Zero-point energy of SiS₂ with the exact kinetic energy

In SiS₂, let ρ₁ and ρ₂ be the vectors from the central Si to the two S atoms, in units of 1.926 Å, and θ the angle between them. Put uᵢ = 1/|ρᵢ|, zᵢ = 1 − uᵢ and d = cos θ + 1. With the commonest isotopes and the centre of mass removed, in cm⁻¹,

H = −0.1421(∇₁² + ∇₂²) − (0.403∇₁ + 0.403∇₂)² + V₁ + V₂ + 0.1421(u₁² + u₂²)(65300d + 3400d²) + W,
Vᵢ = 456000zᵢ² − 529000zᵢ³ + 10000000zᵢ⁶,
W = 13000z₁z₂.

The potential was fitted to B3LYP/def2-TZVPP gradients near equilibrium, except for the sixth powers, which were added to keep each Vᵢ above most of its quadratic term. The rounded numbers define H. Bound the lowest of its levels E₀ ≤ E₁ ≤ … with zero angular momentum and no exchange symmetry imposed. All claims are about this model, not about experiment.

Bounds, including any figure marked "at least", are rounded outwards (lower ones down, upper ones up), and the coefficients of inequalities in the safe direction. Gaps and percentages come from the printed bounds.

Three steps lead to a solvable operator below H. The term with the sum of gradients is the central Si atom's kinetic energy, which is nonnegative and is dropped. By Sturm's theorem Vᵢ ≥ 362000zᵢ². And completing squares, 13000z₁z₂ ≥ −6500(z₁² + z₂²).

At zero angular momentum ψ depends only on the lengths ρᵢ and on c = cos θ, and on ρ₁ρ₂ψ each −∇ᵢ² acts as −∂²/∂ρᵢ² + uᵢ²L², with L² = −∂_c(1 − c²)∂_c. What is left therefore separates, since both bonds see the same angular operator L² + 65300d + 3400d². Its lowest levels λ are at least 360.93, 1083.02 and 1804.41, as found in Legendre polynomials with the potential among high degrees replaced by its minimum.

Each bond is then a Kratzer problem k(−∂²/∂ρ² + λu²) + Dz², with levels D(1 − g/n²) for g = D/k and n = v + ½ + √(g + λ + ¼), v = 0, 1, …. For Si–S, k = 0.1421 and D = 362000 − 6500 = 355500, so g ≈ 2501760 and the lowest has n − √g ≈ 0.614171 and an energy of at least 275.91. Adding the two bonds' energies at the same λ, for quanta (v₁, v₂, angular), gives E₀ ≥ 551.82 from (0, 0, 0), E₁ ≥ 756.74 from (0, 0, 1), E₂ ≥ 961.32 from (0, 0, 2) and E₃ ≥ 1000.39 from (0, 1, 0) (200 ms).

That bound on E₀ is 347 under the best upper bound below, or 39% of E₀. In the best trial state below (uncertified), the central atom's kinetic energy accounts for 223 of it, the lowered stretching curves for 73 and the cross terms for 4; the other 47 is gained by relaxing the state.

Temple's inequality needs a bound on E₁ above E₀ ≈ 898.8, and 756.74 is below it. Call the separable operator H₀. The levels of H₀ + t(H − H₀) rise with t, so a lower bound at one t holds at all larger t, and for H. If at some t a level's Ritz value is under the known bound on the next, Lehmann's method bounds that level and all lower ones from below. Starting from the separable state (0, 0, 3), with 520 functions (24 s):

t | known | Ritz value of the level beneath, at this t | new bounds
0.16 | E₅ ≥ 1165.6 | 1152.4 | E₄ ≥ 1152.3
0.2 | E₄ ≥ 1152.3 | 1126.6 | E₃ ≥ 1126.5
0.24 | E₃ ≥ 1126.5 | 1112.6 | E₂ ≥ 1112.6
0.62 | E₂ ≥ 1112.6 | 1097.5 | E₁ ≥ 1097.5

Now take ρ₁^1225.1 exp(−1224ρ₁) ρ₂^1225.1 exp(−1224ρ₂) (1 − cos θ)^200 times a polynomial in ρ₁, ρ₂ and cos θ. All integrals are rational multiples of its norm (3.2 s). The Ritz energy ε is an upper bound, and with E₁ ≥ 1097.5 and the variance σ², Temple's lower bound is ε − σ²/(1097.5 − ε), provided that the denominator is positive.

degree | functions | ε | σ² | Temple's bound | gap/E₀
0 | 1 | 930 | 41500 | 682 | 28%
2 | 10 | 901 | 3651 | 881 | 2.2%
4 | 35 | 898.9 | 252.3 | 897.6 | 0.14%
6 | 84 | 898.817 | 16.44 | 898.734 | 0.0092%
8 | 165 | 898.8131 | 1.084 | 898.8075 | 0.00062%
10 | 286 | 898.81283 | 0.07098 | 898.81246 | 4.1×10⁻⁵%

So 898.81246 ≤ E₀ ≤ 898.81283 for SiS₂. The harmonic frequencies of this H are 916.25, 512.72, 186.17 and 186.17, and half their sum, 900.655, is too high by at least 1.8. The best state has ⟨zᵢ⟩ = 0.00165 and ⟨d⟩ = 0.0050, uncertified.

Gaps and ratios use the printed bounds unless stated. Intermediate decimals and uncertified values are each rounded from full precision, but the half sum and the gain from relaxing use the printed ones. The final lower bound is the row of degree 10.